Weighted clusters for the spin-1/2 ring-exchange model on the rhombus-decorated CdSO₄ net, J = (0.6, 1), K = 0.05

Spins 1/2 sit on the infinite CdSO₄ net with every bond replaced by two paths of two bonds. Its 3D cell has ten sites (A1, A2, B1 to B4, C1 to C4), and B1(−1,0,0) is B1 shifted by (−1,0,0) cells. Each cell's 16 bonds form two symmetry classes:
class 1, J₁ = 0.6: A1–B1, A1–B1(−1,0,0), A1–B4, A1–B4(1,0,0), A2–B2, A2–B2(0,−1,0), A2–B3, A2–B3(0,−1,0) (making one-dimensional strands)
class 2, J₂ = 1: A1–C1, A1–C2, A1–C3, A1–C4(0,0,1), A2–C1, A2–C2, A2–C3(0,0,−1), A2–C4 (making one-dimensional strands)
H = Σ J Sᵢ·Sⱼ + K Σ R counts each bond once, with K = 0.05 and ħ = 1. Each cell has a term R on the rings A1–C1–A2–C2 and A1–C3–A2(0,0,1)–C4(0,0,1). It is the cyclic permutation of the four spins plus its inverse. Bound the ground-state energy per site, e.

Bounds are rounded outwards (lower ones down, upper ones up). Gaps and percentages come from the printed numbers.

Let c₁, c₂ be the means of ⟨S·S⟩ over each class and r that of ⟨R⟩ over the rings. Then e = 0.48 c₁ + 0.8 c₂ + 0.01 r. One bond has S·S = −3/4, 1/4 at total spin 0, 1, with levels −0.45, 0.15 in class 1; −0.75, 0.25 in class 2. R lies between −2 and 2. Term by term, e ≥ −(4/5) × 0.45 − (4/5) × 0.75 − (1/5) × 0.1 = −0.9800.

Any state bounds e from above. These repeat a unit along the given cell vectors, perhaps with commuting or disjoint gates on top, so that interval arithmetic can evaluate them on the infinite lattice.
optimized unit | repeated by | e ≤
ten unentangled spins | (1,0,0) (0,1,0) (0,0,1) | −0.32 + 10⁻⁶
two 10-site clusters | (1,0,0) (0,2,0) (0,0,1) | −0.3732
one 10-site cluster joined by two 4-site gates | (1,0,0) (0,1,0) (0,0,1) | −0.3932

For Anderson's cluster bound, spread one cell's total couplings, 4.8 for c₁, 8 for c₂ and 0.1 for r, over the matching terms in a cluster, to make an operator W. Averaged over its symmetry copies, ⟨W⟩ = 10e in the ground state, so e ≥ λ/10 for its lowest eigenvalue λ. The weights can be tuned, and other terms added with weights that cancel over equivalent places, since neither changes that average. These are six of 47 clusters tried with tuned weights, each the best trade-off of bound and simplicity in its size range, except IV, picked as a weaker contrast:
I, a class-2 bond with five of its eight neighbours: A1, C1, C2, A2, C4(0,0,1), B1, B1(−1,0,0)
II, a class-2 bond with seven of its eight neighbours: A1, C1, B1(−1,0,0), C2, A2, B1, C3, B4, C4(0,0,1)
III, A1 with its eight neighbours and two further sites: A1, C1, C2, C3, C4(0,0,1), A2, A2(0,0,1), B1, B4, B1(−1,0,0), B4(1,0,0)
IV, a class-2 square with eight of its twelve neighbours: A1, C1, A2, C2, B1, B2, B3, B4, B1(−1,0,0), B2(0,−1,0), B3(0,−1,0), B4(1,0,0)
V, a class-2 bond with its eight neighbours and three further sites: A1, C1, C2, A2, C3, C4(0,0,1), B1, B1(−1,0,0), A2(0,0,1), B4, B4(1,0,0), C3(0,0,−1), C4
VI, A1 with its eight neighbours and six further sites: A1, C1, C2, C3, C4(0,0,1), A2, A2(0,0,1), B1, B4, B1(−1,0,0), B4(1,0,0), C4, C1(0,0,1), C2(0,0,1), C3(0,0,−1)

The table has certified lower bounds on e, with the number of free weights in brackets. The gap is from a row's best bound to the best trial state's energy, relative to 0.3957, that state's depth below the infinite-temperature energy 0.0025.
cluster | sites | bonds by class | equal weights | tuned weights | added pair terms | added four-site terms | gap | seconds
I | 7 | 2+5 | −0.4839 | −0.4467 (4) | −0.4466 (5) | −0.4465 (9) | 13% | <0.1
II | 9 | 3+6 | −0.4427 | −0.4119 (7) | −0.4117 (23) | not run | 4.7% | 0.1
III | 11 | 4+8 | −0.4517 | −0.4037 (1) | none free | none free | 2.7% | 0.2
IV | 12 | 8+4 | −0.4481 | none free | none free | none free | 14% | 0.1
V | 13 | 4+10 | −0.4393 | −0.4029 (5) | −0.4004 (15) | not run | 1.8% | 1
VI | 15 | 4+12 | −0.4322 | −0.4023 (2) | −0.3999 (6) | not run | 1.7% | 5
On VI, tuned weights close 77% of the gap from −0.4322 and added pair terms 6.2%. The 11 sites of III beat the 12 of IV by 0.0444.

Number the sites of V from 1 to 13. Each row's terms share its weight evenly.
for | terms | equal weight | mean in a ground state of that W | tuned weight
c₁ | 1–7, 1–8, 1–10, 1–11 | 4.8 | −0.345 | 4.8
c₂ | 1–2, 1–3 | 1.6 | −0.260 | 3.67
c₂ | 1–5, 1–6 | 1.6 | −0.233 | 3.53
c₂ | 2–4, 3–4 | 1.6 | −0.347 | 0.46
c₂ | 4–12, 4–13 | 1.6 | −0.397 | 0.16
c₂ | 5–9, 6–9 | 1.6 | −0.484 | 0.18
r | 1–2–4–3 | 0.05 | 0.086 | 0.07
r | 1–5–9–6 | 0.05 | 0.283 | 0.03
Equal weights let c₂ be −0.484 on 5–9 but −0.233 on the equivalent 1–5. Tuning gives these two terms the weights 0.090 and 1.8, and both means become −0.334 in a mixture of the tuned W's lowest states. For total Sᶻ = 3/2, 5/2, 7/2, 9/2, 11/2, W's lowest levels are −4.0287, −4.0287, −4.0287, −3.9444, −3.6328, and no other sector goes below the least of them. With these rounded weights, interval Cholesky factorization proves W ≥ −4.0288, so e ≥ −0.4029.

That optimum still tells apart operators that the lattice makes equivalent. Added terms equalize the set below, the best of up to four tried, using two of the ten further free weights.
added terms | mean beforehand | weight
S·S on 1–12, 1–13 | −0.190 | 0.5
S·S on 2–9, 3–9 | −0.293 | −0.25
S·S on 4–5, 4–6 | −0.265 | −0.25
The eight earlier weights are now 4.8, 3.71, 3.71, 0.28, 0.03, 0.27, 0.05, 0.05. With this rounding, W ≥ −4.0057, so e ≥ −0.4006, a gain of 0.0023. The table's −0.4004 comes from a separate certificate, with all 15 free weights tuned to seven decimals.

The best lower bound is the table's entry for VI with added pair terms, whose certificate isn't printed. So −0.3999 ≤ e ≤ −0.3932, which is 0.0732 to 0.0799 below the unentangled state's −0.32. Diagonalizing 20 sites with periods (1,1,0) (1,−1,0) (0,0,1) gives an uncertified −0.3999.
uncertified mean | optimum of cluster VI | best trial state | difference × coefficient in e
c₁ | −0.2858 | −0.2718 | 0.0067
c₂ | −0.3299 | −0.3309 | −0.0008
r | 0.1210 | 0.1902 | 0.0007
The last column adds up to 0.0066, which differs from cluster VI's gap of 0.0067 owing to rounding.

Retuning cluster V, without added terms, at other values of K gives these bounds, beside its uncertified means:
K | e ≥ | c₁ | c₂ | r
−0.55 | −0.4619 | −0.22 | −0.34 | 0.82
−0.35 | −0.4331 | −0.24 | −0.34 | 0.62
−0.15 | −0.4130 | −0.26 | −0.34 | 0.39
0.25 | −0.4056 | −0.29 | −0.32 | −0.25
0.45 | −0.4234 | −0.28 | −0.29 | −0.63
0.85 | −0.4988 | −0.20 | −0.25 | −1.22
Used as a trial state at another K, the original ground state has energy e + (0.2 r)(K − 0.05), which can't be below that row's bound. Since e ≤ −0.3932, K = 0.25 gives r ≥ (−0.4056 + 0.3932)/0.04 ≥ −0.310 and K = −0.15 gives r ≤ (−0.4130 + 0.3932)/(−0.04) ≤ 0.495.